A ground-state bootstrap for a spin-½ chain of period two with XYY, ZX and X terms

Each cell n ∈ ℤ has two spins ½, with Pauli matrices (Xₙ, Yₙ, Zₙ) and (X′ₙ, Y′ₙ, Z′ₙ), and

H = Σₙ [−X′ₙYₙ₊₁Y′ₙ₊₁ − Z′ₙXₙ₊₁ − 0.5 Xₙ].

Without a trial state, bound ⟨Z′ₙ⟩ and the energy per cell, e, in every translation-invariant ground state.

Bounds are rounded outwards (lower ones down, upper ones up). Widths and percentages come from the printed bounds.

A ground state is stationary and no local operator A can lower its energy, so ⟨[H, A]⟩ = 0 and ⟨A†[H, A]⟩ ≥ 0. For example,

[H, Xₙ] = 2i(X′ₙ₋₁ZₙY′ₙ),
[H, Zₙ] = 2i(0.5Yₙ + Z′ₙ₋₁Yₙ − X′ₙ₋₁XₙY′ₙ),
[H, X′ₙ] = 2i(−Y′ₙXₙ₊₁ + X′ₙ₋₁YₙZ′ₙ),
[H, Z′ₙ] = 2i(−X′ₙ₋₁YₙX′ₙ + Y′ₙYₙ₊₁Y′ₙ₊₁).

A semidefinite program over locally translation-invariant density matrices on five spins (ordered 1, 1′, 2, …) gives only ⟨Z′ₙ⟩ ≥ −1. Each line adds one equation, or the real part of one inequality, rescaled and with its strings translated to the origin. It was picked for its gain and brevity, from up to 12 violated ones tried at that step. Its value at the previous optimum and the program's new bound follow. Any last steps that gained almost nothing are left out.
- A = 2X′₁Y₂ + iY′₁Y₂ − 2Y′₁Z₂: ⟨9X₁ + 8Z′₁ − 4Z′₁X₂ + 10X′₁Y₂Y′₂⟩ ≥ 4 (was −8.00), and still ⟨Z′ₙ⟩ ≥ −1.
- A = X′₁ + iY′₁ + 2iY′₁X₂: ⟨X₁ − 2Z′₁ − 3Z′₁X₂ − X′₁Y₂Y′₂⟩ ≤ −2 (was 5.72), and now ⟨Z′ₙ⟩ ≥ −0.219.
- A = Y′₁Y₂ + 2iY′₁Z₂: ⟨5X₁ + 2X′₁Y₂Y′₂⟩ ≥ 4 (was 1.59), and now ⟨Z′ₙ⟩ ≥ 0.057.
- A = X′₁ + 2iY′₁X₂: ⟨5Z′₁X₂ + X′₁Y₂Y′₂⟩ ≥ 4 (was 3.44), and now ⟨Z′ₙ⟩ ≥ 0.202.

Starting afresh from ⟨Z′ₙ⟩ ≤ 1:
- A = 2Y₂ + iZ₂ + iZ′₁Z₂: ⟨5X₁ − 6Z′₁ + 7Z′₁X₂ + 2X′₁Y₂Y′₂⟩ ≥ 6 (was −6.00), and still ⟨Z′ₙ⟩ ≤ 1.
- A = Y′₁Y₂Y′₂X₃: ⟨2Z′₁X₃ − 2Y′₁Y₂X′₂ + Y′₁Z₂Y′₂X₃⟩ = 0 (was 2.00), and now ⟨Z′ₙ⟩ ≤ 0.809.

Starting afresh from e ≤ 1.803:
- A = 2Y₁Y′₁ − Z₁X′₁ + 2iZ₁Y′₁: ⟨17X₁ − 20Z′₁ + 4X₁Z′₁ + 36Z′₁X₂ − 8X₁X₂ − 8Z′₁Z′₂ − 16X₁Z′₁X₂ + 24X′₁Y₂Y′₂ + 8Z′₁X₂Z′₂ − 16X₁X′₁Y₂Y′₂⟩ ≥ 8 (was −114.62), and now e ≤ 0.801.
- A = Z₂ − iZ′₁Y₂: ⟨X₁ − Z′₁ + 2Z′₁X₂ + 3X′₁Y₂Y′₂ + 2Y′₁Z₂Y′₂⟩ ≥ 2 (was −2.80), and now e ≤ 0.063.
- A = X′₁ + iY′₁X₂: ⟨2Z′₁X₂ + X′₁Y₂Y′₂⟩ ≥ 2 (was −0.39), and now e ≤ −0.499.

The state may be averaged over complex conjugation and over the Pauli strings that commute with H, which settles many equations. With the remaining ones that fit the window (for single strings A within it), and the inequalities of all A on k adjacent spins, the bounds are as follows. Widths are those of e, relative to the estimate |e| ≈ 1.76511 from the trial state below.

spins | k | equations | ⟨Z′ₙ⟩ | e | width / |e| | time
4 | 1 | 0 | −1 to 1 | −2.078 to 0.001 | 118% | 0.05 s
5 | 2 | 4 | 0.338 to 0.7698 | −1.803 to −1.533 | 15% | 0.1 s
6 | 3 | 12 | 0.759 to 0.7698 | −1.7653 to −1.7633 | 0.11% | 0.5 s
7 | 4 | 49 | 0.762 to 0.774 (unconverged) | −1.7662 to −1.7625 (unconverged) | 0.21% | 4 s

A matrix-product state of bond dimension 16 has ⟨Z′ₙ⟩ = 0.7646 and proves e ≤ −1.76511. On seven spins:

conditions | ⟨Z′ₙ⟩
equations only | −0.693 to 0.807
equations, k = 1 | −0.654 to 0.785
equations, k = 2 | 0.443 to 0.7698
equations, k = 3 | 0.7618 to 0.7698
equations, k = 4 | 0.762 to 0.774 (unconverged)
e ≤ −1.76511 only | 0.752 to 0.775
equations, k = 4, e ≤ −1.76511 | 0.7625 to 0.7682 (unconverged)

Without a trial state, the best bounds are 0.762 ≤ ⟨Z′ₙ⟩ ≤ 0.7698 and −1.7653 ≤ e ≤ −1.7633. They come from the first table's row for six spins, except for the lower bound on ⟨Z′ₙ⟩, from the first table's row for seven spins. The programs' certificates are not printed.